From DQ towards DQG, one inequality at a time: the 1-methylallyl radical (CH₃CHCHCH₂) with its C1–C2–C3–C4 dihedral at 90°, (5e, 5o)

The model geometry is Cs, with these bond lengths in Å: C1–C2 1.37; C2–C3 1.38; C3–C4 1.48; C1–H1 1.07; C1–H2 1.08; C2–H3 1.08; C3–H4 1.08; C4–H5, C4–H7 1.09; C4–H6 1.09. Angles: C3–C2–C1 125°, C4–C3–C2 124°, H3–C2–C1 118°, H1–C1–C2 122°, H2–C1–C2 121°, H4–C3–C2 119°, H6–C4–C3 111°, H5–C4–C3 111°. Dihedrals: H5–C4–C3–C2 −121°, C4–C3–C2–C1 180°, C3–C2–C1–H1 180°, H2–C1–C2–C3 0°, H4–C3–C2–C1 0°, H6–C4–C3–C2 0°, H3–C2–C1–H1 0°. From there the two halves turn rigidly about C2–C3, until the dihedral C1–C2–C3–C4 is 90°. H is the Coulomb Hamiltonian of 5 electrons in the 5 natural orbitals of a doublet CASSCF/6-31G solution, with 13 inner orbitals kept full. This finite model is defined by its integrals in double precision, and its lower bounds say nothing about the continuum.

Orbitals (main atomic weights):
1: σ(C2–C3); C2 2p 36%, C3 2p 36%
2: π(C1–C2); C1 2p 51%, C2 2p 48%
3: C3 2p
4: π*(C1–C2); C1/C2 2p 98%
5: σ*(C2–C3); C2 2p 27%, C3 2p 25%, C3 2s 24%

The determinant Φ with occupations |22100⟩ and unpaired spins up lies at −155.4039 hartree. E is H's lowest doublet eigenvalue, in millihartree (mEh) from there, and −E will be called the correlation energy. Starting from the DQ lower bound, how much does each short violated inequality of type G buy?

Energy bounds are rounded outwards (lower ones down, upper ones up). The gaps and percentages that follow come from the printed numbers.

⟨H⟩ is linear in the one- and two-electron density matrices (the moments), so its minimum under conditions that every state obeys is a lower bound, here certified in interval arithmetic. The minimizing moments are called the optimum. With annihilators a, occupations n = a†a and their total N, ⟨B†B⟩ ≥ 0 for any linear combination B of monomials aa (D), a†a† (Q) or a†a (G). With S_z = S = 1/2, the sum rules are ⟨X(N↑ − 3)⟩ = ⟨X(N↓ − 2)⟩ = ⟨XS₊⟩ = 0 for X = 1 or a†a.

Full CI (75 doublet functions) gives a state Ψ with the leading weights |22100⟩ 0.942, |20120⟩ 0.050, |02102⟩ 0.0046, |11111⟩ 0.0015, |12101⟩ 0.0015, |00122⟩ 0.00027 and occupations 1.987, 1.897, 1.000, 0.103, 0.013. Ψ proves E ≤ −47.698 and is numerically exact, so a lower bound's gap to that is its own slack. DQ gives E ≥ −76.5, a gap of 60% of the correlation energy, and DQG gives E ≥ −49.325 (3.4%, in 0.3 s). Each step below finds a few monomials that expose a violation in the last optimum, imposes the condition on all their combinations (a small block of its matrix), and minimizes again. Progress is given as a share of the way from DQ to DQG. Moments are uncertified, and those of the DQ optimum include the occupations 1.952, 1.826, 1.000, 0.174, 0.048.

Step 1. The optimum violates G on orbitals 1 [σ(C2–C3)], 2 [π(C1–C2)], 4 [π*(C1–C2)] and 5 [σ*(C2–C3)]. Take B₁ = a†₄↓a₂↓, B₂ = a†₂↑a₄↑ and B₃ = a†₁↑a₅↑.
rounded mean of | Ψ | DQ
B₁†B₁ = n₂↓(1−n₄↓) = n₂↓ − n₂↓n₄↓ | 0.948 | 0.889
B₂†B₂ = (1−n₂↑)n₄↑ = n₄↑ − n₂↑n₄↑ | 0.051 | 0.062
B₃†B₃ = (1−n₁↑)n₅↑ = n₅↑ − n₁↑n₅↑ | 0.006 | 0.017
B₁†B₂ = a†₂↓a₄↓a†₂↑a₄↑ = a†₂↑a†₂↓a₄↓a₄↑ | −0.219 | −0.210
B₁†B₃ = a†₂↓a₄↓a†₁↑a₅↑ = −a†₁↑a†₂↓a₅↑a₄↓ | 0.021 | 0.129
B₂†B₃ = a†₄↑a₂↑a†₁↑a₅↑ = −a†₁↑a†₄↑a₅↑a₂↑ | −0.006 | 0.004
For B = B₁ + 2B₂ − 2B₃, the last column gives ⟨B†B⟩ = 0.889 + 4×0.062 + 4×0.017 − 4×0.210 − 4×0.129 − 8×0.004 = −0.183, against 0.264 in Ψ. Then E ≥ −75.3, up by 1.2, and 4.4% of the way.

Step 2. The optimum violates G on orbitals 3 [C3 2p], 4 [π*(C1–C2)] and 5 [σ*(C2–C3)]. Take B₁ = a†₄↑a₃↓ and B₂ = a†₄↑a₅↓.
rounded mean of | Ψ | after step 1
B₁†B₁ = n₃↓(1−n₄↑) = n₃↓ − n₃↓n₄↑ | 0.001 | 0.005
B₂†B₂ = (1−n₄↑)n₅↓ = n₅↓ − n₄↑n₅↓ | 0.005 | −0.004
B₁†B₂ = (1 − n₄↑)a†₃↓a₅↓ | 0.000 | 0.014
The last column's −0.004 for B₂ is already impossible, and the cross term makes it worse. For B = B₁ − B₂, ⟨B†B⟩ = 0.005 − 0.004 − 2×0.014 = −0.027, against 0.006 in Ψ. Then E ≥ −75.2, up by 0.1, and 4.8% of the way.

Step 3. The optimum violates G on orbitals 1 [σ(C2–C3)], 2 [π(C1–C2)], 3 [C3 2p] and 4 [π*(C1–C2)]. Take B₁ = a†₁↑a₂↓ and B₂ = a†₃↑a₄↓.
rounded mean of | Ψ | after step 2
B₁†B₁ = (1−n₁↑)n₂↓ = n₂↓ − n₁↑n₂↓ | 0.005 | 0.000
B₂†B₂ = (1−n₃↑)n₄↓ = n₄↓ − n₃↑n₄↓ | 0.000 | −0.002
B₁†B₂ = a†₂↓a₁↑a†₃↑a₄↓ = a†₂↓a†₃↑a₄↓a₁↑ | 0.000 | 0.012
The last column's −0.002 for B₂ is already impossible, and the cross term makes it worse. For B = B₁ − B₂, ⟨B†B⟩ = 0.000 − 0.002 − 2×0.012 = −0.026, against 0.005 in Ψ. Then E ≥ −75.2, with no visible gain.

Step 4. The optimum violates G on orbitals 1 [σ(C2–C3)], 3 [C3 2p] and 5 [σ*(C2–C3)]. Take B₁ = a†₅↓a₁↓, B₂ = n₃↓ and B₃ = a†₁↑a₅↑.
rounded mean of | Ψ | after step 3
B₁†B₁ = n₁↓(1−n₅↓) = n₁↓ − n₁↓n₅↓ | 0.993 | 0.968
B₂†B₂ = n₃↓ | 0.001 | 0.083
B₃†B₃ = (1−n₁↑)n₅↑ = n₅↑ − n₁↑n₅↑ | 0.006 | 0.019
B₁†B₂ = n₃↓a†₁↓a₅↓ | 0.000 | −0.026
B₁†B₃ = a†₁↓a₅↓a†₁↑a₅↑ = a†₁↑a†₁↓a₅↓a₅↑ | −0.069 | −0.154
B₂†B₃ = n₃↓a†₁↑a₅↑ | 0.000 | −0.035
For B = B₁ + 2B₂ + 4B₃, the last column gives ⟨B†B⟩ = 0.968 + 4×0.083 + 16×0.019 − 4×0.026 − 8×0.154 − 16×0.035 = −0.292, against 0.541 in Ψ. Then E ≥ −72.1, up by 3.1, and 16% of the way.

Step 5. The optimum violates G on orbitals 1 [σ(C2–C3)], 3 [C3 2p] and 4 [π*(C1–C2)]. Take B₁ = a†₁↑a₃↓ and B₂ = a†₄↑a₄↓.
rounded mean of | Ψ | after step 4
B₁†B₁ = (1−n₁↑)n₃↓ = n₃↓ − n₁↑n₃↓ | 0.000 | 0.019
B₂†B₂ = (1−n₄↑)n₄↓ = n₄↓ − n₄↑n₄↓ | 0.001 | 0.010
B₁†B₂ = a†₃↓a₁↑a†₄↑a₄↓ = a†₃↓a†₄↑a₄↓a₁↑ | 0.000 | −0.027
In the last column the cross term's size exceeds the Cauchy–Schwarz limit √(0.019×0.010) = 0.014. For B = B₁ + B₂, ⟨B†B⟩ = 0.019 + 0.010 − 2×0.027 = −0.025, against 0.001 in Ψ. Then E ≥ −72.0, up by 0.1, and 17% of the way.

Step 6. The optimum violates G on orbitals 2 [π(C1–C2)], 3 [C3 2p] and 4 [π*(C1–C2)]. Take B₁ = a†₃↑a₂↓ and B₂ = a†₃↑a₄↓.
rounded mean of | Ψ | after step 5
B₁†B₁ = n₂↓(1−n₃↑) = n₂↓ − n₂↓n₃↑ | 0.001 | 0.004
B₂†B₂ = (1−n₃↑)n₄↓ = n₄↓ − n₃↑n₄↓ | 0.000 | 0.000
B₁†B₂ = (1 − n₃↑)a†₂↓a₄↓ | 0.000 | −0.015
In the last column B₂ has a mean square of about zero, which by Cauchy–Schwarz leaves no room for such a cross term. For B = B₁ + B₂, ⟨B†B⟩ = 0.004 + 0.000 − 2×0.015 = −0.026, against 0.001 in Ψ. Then E ≥ −71.5, up by 0.5, and 18% of the way.

Step 7. The optimum violates G on orbitals 1 [σ(C2–C3)], 2 [π(C1–C2)], 4 [π*(C1–C2)] and 5 [σ*(C2–C3)]. Take B₁ = a†₄↑a₂↑, B₂ = a†₂↓a₄↓ and B₃ = a†₁↑a₅↑.
rounded mean of | Ψ | after step 6
B₁†B₁ = n₂↑(1−n₄↑) = n₂↑ − n₂↑n₄↑ | 0.948 | 0.873
B₂†B₂ = (1−n₂↓)n₄↓ = n₄↓ − n₂↓n₄↓ | 0.051 | 0.058
B₃†B₃ = (1−n₁↑)n₅↑ = n₅↑ − n₁↑n₅↑ | 0.006 | 0.024
B₁†B₂ = a†₂↑a₄↑a†₂↓a₄↓ = a†₂↑a†₂↓a₄↓a₄↑ | −0.219 | −0.201
B₁†B₃ = a†₂↑a₄↑a†₁↑a₅↑ = −a†₁↑a†₂↑a₅↑a₄↑ | 0.004 | 0.092
B₂†B₃ = a†₄↓a₂↓a†₁↑a₅↑ = −a†₁↑a†₄↓a₅↑a₂↓ | −0.001 | 0.018
For B = B₁ + 3B₂ − 3B₃, the last column gives ⟨B†B⟩ = 0.873 + 9×0.058 + 9×0.024 − 6×0.201 − 6×0.092 − 18×0.018 = −0.471, against 0.141 in Ψ. Then E ≥ −70.8, up by 0.7, and 21% of the way.

Step 8. The optimum violates G on orbitals 1 [σ(C2–C3)], 2 [π(C1–C2)], 3 [C3 2p] and 4 [π*(C1–C2)]. Take B₁ = a†₁↑a₄↓ and B₂ = a†₃↑a₂↓.
rounded mean of | Ψ | after step 7
B₁†B₁ = (1−n₁↑)n₄↓ = n₄↓ − n₁↑n₄↓ | 0.001 | 0.007
B₂†B₂ = n₂↓(1−n₃↑) = n₂↓ − n₂↓n₃↑ | 0.001 | 0.005
B₁†B₂ = a†₄↓a₁↑a†₃↑a₂↓ = −a†₃↑a†₄↓a₂↓a₁↑ | 0.000 | 0.021
In the last column the cross term's size exceeds the Cauchy–Schwarz limit √(0.007×0.005) = 0.006. For B = B₁ − B₂, ⟨B†B⟩ = 0.007 + 0.005 − 2×0.021 = −0.030, against 0.002 in Ψ. Then E ≥ −70.7, up by 0.1, and 21% of the way.

Step 9. The optimum violates G on orbitals 1 [σ(C2–C3)], 2 [π(C1–C2)] and 4 [π*(C1–C2)]. Take B₁ = a†₁↑a₄↓ and B₂ = a†₁↑a₂↓.
rounded mean of | Ψ | after step 8
B₁†B₁ = (1−n₁↑)n₄↓ = n₄↓ − n₁↑n₄↓ | 0.001 | 0.006
B₂†B₂ = (1−n₁↑)n₂↓ = n₂↓ − n₁↑n₂↓ | 0.005 | 0.001
B₁†B₂ = (1 − n₁↑)a†₄↓a₂↓ | 0.000 | 0.013
In the last column the cross term's size exceeds the Cauchy–Schwarz limit √(0.006×0.001) = 0.002. For B = B₁ − B₂, ⟨B†B⟩ = 0.006 + 0.001 − 2×0.013 = −0.019, against 0.006 in Ψ. Then E ≥ −70.3, up by 0.4, and 23% of the way.

Step 10. The optimum violates G on orbitals 1 [σ(C2–C3)], 2 [π(C1–C2)] and 3 [C3 2p]. Take B₁ = a†₁↑a₂↓ and B₂ = a†₃↑a₂↓.
rounded mean of | Ψ | after step 9
B₁†B₁ = (1−n₁↑)n₂↓ = n₂↓ − n₁↑n₂↓ | 0.005 | 0.004
B₂†B₂ = n₂↓(1−n₃↑) = n₂↓ − n₂↓n₃↑ | 0.001 | 0.003
B₁†B₂ = −n₂↓a†₃↑a₁↑ | 0.000 | −0.012
In the last column the cross term's size exceeds the Cauchy–Schwarz limit √(0.004×0.003) = 0.003. For B = B₁ + B₂, ⟨B†B⟩ = 0.004 + 0.003 − 2×0.012 = −0.017, against 0.006 in Ψ. Then E ≥ −70.2, up by 0.1, and 23% of the way.

Some later steps, taken in the same way:
step | type | the block's lowest eigenvalue | E ≥ | of the way | gap over −E
15 | G | −0.017 | −68.1 | 31% | 43%
20 | G | −0.0048 | −66.7 | 36% | 40%
30 | G | −0.0051 | −65.9 | 39% | 38%
40 | G | −0.0017 | −63.6 | 47% | 33%

At step 10, withdrawing the block of step 1, 2, 3, 4, 5, 6, 7, 8, 9 or 10 would cost 1.7, 0.2, 0.3, 4.7, under 0.1, 0.2, 1.0, 0.2, 0.5 or 0.1 mEh. After step 40, the whole matrix still has an eigenvalue of −0.074 in G.